Order of two Bloch levels at Γ in a rectangular lattice with plane group p2mg

A particle in the infinite continuum has H = −∇² + V, with

V = C₁ + 0.3 C₂
C₁ = sin x sin y
C₂ = cos 2x cos y

The coordinates are the phases bᵢ·r of the cell's reciprocal basis, so ∇² = ∂x² + 0.75∂y², with energies in units of ħ²b₁²/2m. Reciprocal vectors G = (h, j) have integer entries, and |G|² = h² + 0.75j².

At Bloch vector k = (0, 0), sector A is even under (x, y) → (−x + π, y) and (−x, −y). Sector B is even under (−x + π, y), and odd under (x + π, −y). Bound their lowest levels, E_A and E_B, and Δ = E_B − E_A.

Bounds are rounded outwards (lower ones down, upper ones up). Percentages and bounds on Δ come from the printed numbers.

Term by term V ≥ −(1×1 + 0.3×1) = −1.3, and subdividing the cell proves V ≥ v = −1.05.

Sector A has symmetrized waves of kinetic energy 0, 0.75, 1.75, …, of which eight are needed.

function | kinetic energy t | mean square
f₁ = 1 | 0 | 1
f₂ = sin x sin y | 1.75 | 1/4
f₃ = cos 2y | 3 | 1/2
f₄ = cos 2x | 4 | 1/2
f₅ = sin x sin 2y | 4 | 1/4
f₆ = cos 2x cos y | 4.75 | 1/4
f₇ = cos 2x cos 2y | 7 | 1/4
f₈ = sin 3x sin 2y | 12 | 1/4

C₁f₁ = f₂
C₂f₁ = f₆
Vf₁ = f₂ + 0.3 f₆
C₁f₂ = (1/4) f₁ − (1/4) f₃ − (1/4) f₄ + (1/4) f₇
C₂f₂ = −(1/4) f₅ + (1/4) f₈
Vf₂ = 0.25 f₁ − 0.25 f₃ − 0.25 f₄ − 0.075 f₅ + 0.25 f₇ + 0.075 f₈

So f₁ has energy θ = 0, and squared couplings (after normalization) w₂ = 1²/4 = 0.25 and w₆ = 0.3²/4 = 0.0225. Orthogonal to f₁ and f₂, H ≥ t + v ≥ 0.75 − 1.05 = −0.3. So E = −0.301 is a lower bound if the Schur complement of H − E on f₁ and f₂ is nonnegative. Each other function lowers that by at most the product of its couplings over t + v − E, which leaves [[a, b], [b, c]], with
a = 0.301 − 0.0225/4.001 ≥ 0.2953
c = 0.51275 − 0.03125/2.251 − (209/6400)/3.251 − 0.015625/6.251 − (9/6400)/11.251 ≥ 0.4861
b = 0.25
As a > 0 and ac ≥ b², E_A ≥ −0.301. From above, f₁ + u f₂ has energy (0.5 u + 0.4375 u²)/(1 + 0.25 u²), and u = −0.53 gives E_A ≤ −0.132.

Sector B starts at t = 0.75, 1, 1.75, …, of which seven are needed.

function | t | mean square
g₁ = sin y | 0.75 | 1/2
g₂ = sin x | 1 | 1/2
g₃ = sin x cos y | 1.75 | 1/4
g₄ = sin x cos 2y | 4 | 1/4
g₅ = cos 2x sin y | 4.75 | 1/4
g₆ = cos 2x sin 2y | 7 | 1/4
g₇ = sin 3x cos y | 9.75 | 1/4

C₁g₁ = (1/2) g₂ − (1/2) g₄
C₂g₁ = (1/2) g₆
Vg₁ = 0.5 g₂ − 0.5 g₄ + 0.15 g₆
C₁g₂ = (1/2) g₁ − (1/2) g₅
C₂g₂ = −(1/2) g₃ + (1/2) g₇
Vg₂ = 0.5 g₁ − 0.15 g₃ − 0.5 g₅ + 0.15 g₇

Here θ = 0.75, and w₂ = 0.5² = 0.25, w₄ = 0.5²/2 = 0.125 and w₆ = 0.15²/2 = 0.01125. Keeping g₁ and g₂, with E = 0.3 below 1.75 − 1.05:
a = 0.45 − 0.125/2.65 − 0.01125/5.65 ≥ 0.4
c = 0.7 − 0.01125/0.4 − 0.125/3.4 − 0.01125/8.4 ≥ 0.633
b = 0.5
As a > 0 and ac ≥ b², E_B ≥ 0.3. From above, g₁ + u g₂ has energy (0.75 + u + u²)/(1 + u²), and u = −0.78 gives E_B ≤ 0.36.

So far 0.432 ≤ Δ ≤ 0.661, which already puts A lower. Now let P project on a sector's n functions of least kinetic energy, listed above or not. Ritz's upper bound ignores the rest. Schur's lower bound keeps the couplings to them, but lowers V to −1.05 among them. Aronszajn's lowers W = V + 1.05 ≥ 0 to WP(PWP)⁻¹PW, and also bounds the second level, which Temple's inequality needs.

sector | n | Ritz (upper) | Schur | Aronszajn | Temple | (upper − best lower)/splitting | time
A | 1 | 0.00 | −0.31 | −0.31 | no bound | 67% | 4 ms
A | 3 | −0.132 | −0.147 | −0.145 | −0.185 | 2.8% | 3 ms
A | 7 | −0.14185 | −0.14266 | −0.14264 | −0.14806 | 0.17% | 3 ms
A | 16 | −0.1425545 | −0.1425561 | −0.1425560 | −0.1425817 | 0.00032% | 3 ms
B | 1 | 0.75 | −0.30 | −0.11 | no bound | 185% | 3 ms
B | 3 | 0.357 | 0.311 | 0.314 | 0.212 | 9.3% | 4 ms
B | 7 | 0.3231 | 0.3209 | 0.3209 | 0.3097 | 0.47% | 4 ms
B | 16 | 0.3211845 | 0.3211821 | 0.3211821 | 0.3211441 | 0.00052% | 3 ms

Hence 0.4637366 ≤ Δ ≤ 0.4637405, and A is lower. Among all the levels at this k (uncertified), E_A is band 1 and E_B is band 2.

First-order perturbation theory gives Δ = 0.75. Second order gives 0 − 0.25/1.75 − 0.0225/4.75 ≈ −0.1476 for A, which is provably too low, by about 1.1% of |Δ|. For B it gives 0.75 − 0.25/0.25 − 0.125/3.25 − 0.01125/6.25 ≈ −0.2903, which is provably too low, by about 132% of |Δ|.

Against E_A ≈ −0.142556 (from a more precise calculation), at n = 7 the Ritz value, −0.141856, is 0.000700 too high and the Schur bound, −0.142658, is 0.000102 too low. The omitted part of the state has mean kinetic energy 7.3 and mean potential −0.1 (uncertified), where the bound assumes −1.05. Giving every omitted function the least of their kinetic energies, 6.75, makes the Schur bound −0.142759, which multiplies its error by 2.0. Using the floor −1.3 instead makes the Schur bound −0.142691, which multiplies its error by 1.3.